Proving the ground-state spin of an eight-site piece of the triangular lattice as a site energy varies

The sites, with one orbital each, lie on a triangular grid:

     1
       2   3   4
 5   6       7
       8

The eight nearest-neighbour bonds are 1–2–3–4, 5–6, 2–6, 3–7, 4–7 and 6–8. The Hamiltonian is H = −t Σ hᵢⱼ + U Σ nᵢ↑nᵢ↓, where hᵢⱼ = Σσ (c†ᵢσ cⱼσ + h.c.) hops along a bond. Here t = 1 and U = 6, so energies are in units of t.

Let H(λ) be this Hamiltonian with the energy of site 1 lowered by λ. E(S) is the finite model's lowest energy with 10 electrons and total spin S. Which spin is lowest at each point of 0 ≤ λ ≤ 2?

Lower bounds are rounded down, intervals where the spin is proved are rounded inwards, and those that contain a crossing outwards. Percentages come from the printed intervals.

Values on a grid prove nothing in between, but each E is a minimum of functions linear in λ, and so is concave. It therefore lies above the chord through any two lower bounds, between their points, and below the straight line ⟨H(λ)⟩ of any one trial state, whose slope is that state's occupation of the shifted sites, with a minus sign. The lower bounds below come from verified Cholesky factorizations (the numbers of multiplets are 1176 for S = 0 and 1512 for S = 1; 5.5 s in all), and the lines from the lowest state at each point, rounded upwards.

λ | E(0) ≥ | line above E(0) | E(1) ≥ | line above E(1) | other spins ≥
0 | 6.9762 | 6.9763 − 1.3039λ | 6.7324 | 6.7325 − 1.123λ | 6.9348
0.95 | 5.5734 | 7.1405 − 1.6495λ | 5.5695 | 6.8675 − 1.3662λ | 5.7193
1 | 5.4905 | 7.1559 − 1.6652λ | 5.5007 | 6.8868 − 1.386λ | 5.6474
1.5 | 4.6245 | 7.3077 − 1.7887λ | 4.6633 | 7.333 − 1.7797λ | 4.8767
2 | 3.7103 | 7.4335 − 1.8615λ | 3.7517 | 7.4695 − 1.8588λ | 4.0254

The lines above E(1) from λ = 0 and 0.95 meet at λ ≈ 0.5551, at a height of 6.1091. The nearest rival chord, under E(0), is at 6.1565 there and clears both ends too, so S = 1 on that whole interval. Between λ = 0.95 and 1, the chord under E(0) minus the line 6.8675 − 1.3662λ above E(1) goes from 0.00379 to −0.0108, which gives S = 1 from 0.95 up to 0.9629. Between λ = 1 and 0.95, the chord under E(1) minus the line 7.1559 − 1.6652λ above E(0) goes from 0.0100 to −0.00446, which gives S = 0 from 1 down to 0.966. The points were chosen one at a time, each near the middle of a long stretch that was still open. Using every interval's chords and the lines from its two ends, they decide this much:

point added | proved | share of the range left open
0 and 2 | S = 1 on (0, 0.47); S = 0 on (1.89, 2) | 71%
1 | S = 1 on (0, 0.89); S = 0 on (0.98, 1.11) and (1.64, 2) | 31%
1.5 | S = 1 on (0, 0.89); S = 0 on (0.98, 2) | 4.5%
0.95 | S = 1 on (0, 0.9629); S = 0 on (0.9646, 2) | 0.085%

The triplet and the singlet cross somewhere in 0.9629 ≤ λ ≤ 0.9646. At λ = 0.95 their lines' slopes are −1.3662 and −1.6495, so raising λ favours the singlet.